Vibrational levels v = 0 to 4 of ²⁹Si¹³⁰Te

The ¹Σ⁺ state of ²⁹Si¹³⁰Te, not rotating, is modelled in cm⁻¹ on the whole line by

H = −1.395 d²/dx² + V, V = 39770y² + 1400y³ + 1000y⁴ − 800y⁵, y = 1 − e⁻ˣ < 1.

Here x = 1.4(r − 2.295) for a bond length r in Å, and the reduced mass 23.692 u gives the kinetic coefficient K = 1.395. V was fitted to CCSD(T)/def2-TZVPP energies from 2.06 to 2.60 Å (rms error 0.9 cm⁻¹ about its unrounded minimum) and made to keep a single well outside that range; the rounded numbers define H.

Enclose the eigenvalues E₀ < … < E₄. Could a single Morse curve have these 5 levels? All claims are about this model, not about experiment.

Bounds, including derived ones and any figure marked "at least", are rounded outwards (lower ones down, upper ones up). Unless stated otherwise, widths and differences come from the printed numbers.

A lower bound on E₄ from a trial function needs one on E₅ first. The Morse curve M = 39500(y + 0.0008)² − 3 lies under V, since V − M ≈ 2.975 − 63.2y + 270y² + 1400y³ + 1000y⁴ − 800y⁵ is never negative for y ≤ 1 (Sturm's theorem). Its levels, 469.854(v + ½) − 1.395(v + ½)² − 3, are lower bounds by the min–max principle: E₀ ≥ 231.5, E₁ ≥ 698.6, E₂ ≥ 1162.9, E₃ ≥ 1624.4, E₄ ≥ 2083.0 and E₅ ≥ 2538.9.

As trial functions take φ_v = exp(−(168.59 − v)x − 169e⁻ˣ) L_v^(337.18 − 2v)(338e⁻ˣ), with L a Laguerre polynomial. They are the eigenfunctions of a Morse curve close to 39843(y + 0.000533)², and their mean energies ε and variances σ² are rational. Kato's inequalities, ε − σ²/(β − ε) ≤ E_v ≤ ε + σ²/(ε − α) for E_(v−1) ≤ α < ε < β ≤ E_(v+1), pass each level's best bound so far to its neighbour. Going down, the first step is 2094.06890 − 14.798/(2538.9 − 2094.06890) for E₄. Going up from E₀ ≤ 235.2349, the first step is 703.76274 + 5.9186/468.52784 for E₁.

v | ε | σ² | lower | upper
0 | 235.23489 | 3.046 | 235.2283 | 235.2349
1 | 703.76274 | 5.9186 | 703.7500 | 703.7754
2 | 1169.74694 | 5.2090 | 1169.7357 | 1169.7582
3 | 1633.18361 | 6.4205 | 1633.1696 | 1633.1975
4 | 2094.06890 | 14.798 | 2094.0356 | 2094.1011

Lehmann's method uses all functions at once: if (H − λ)(H − 2538.9) is negative on a j-dimensional space, at least j levels lie between λ and 2538.9, and as at most 5 lie below that, E_(5−j) > λ. Take exp(−(164.59 + k)x − 169e⁻ˣ) for k = 0, …, N − 1, which span φ₀ to φ₄ at N = 5. With Ritz values from above, the widths, in parts per million of the fundamental (468.5 cm⁻¹), are as follows. The first row is the table above, and the others are taken before rounding. Only the first row's time includes optimizing the exponents.

functions | E₀ | E₁ | E₂ | E₃ | E₄ | time
one each | 14 | 54 | 48 | 60 | 140 | 500 ms
N = 5 | <0.001 | 0.10 | 4.4 | 13 | 64 | 6 ms
N = 9 | <0.001 | <0.001 | <0.001 | <0.001 | 0.029 | 9 ms
N = 13 | <0.001 | <0.001 | <0.001 | <0.001 | <0.001 | 10 ms

For v = 1 and 2, ε is provably below E_v (by up to 0.0015), so the mean alone would have been a false upper bound. The best of these enclosures for ²⁹Si¹³⁰Te, rounded outwards, are:

v | E_v | E_v − 2E_(v−1) + E_(v−2)
0 | [235.22885, 235.22886] | –
1 | [703.76342, 703.76343] | –
2 | [1169.74839, 1169.74840] | [−2.54962, −2.54958]
3 | [1633.18002, 1633.18003] | [−2.55336, −2.55332]
4 | [2094.05461, 2094.05462] | [−2.55706, −2.55702]

A Morse spectrum has equal second differences, so these levels are not one. Extrapolating it from the lowest three gives 6E₂ − 8E₁ + 3E₀ for v = 4. That lies in [2094.06945, 2094.06962], and is too high by at least 0.014 cm⁻¹.

Gaps and ratios use the printed bounds unless stated. Intermediate decimals and uncertified values are each rounded from full precision.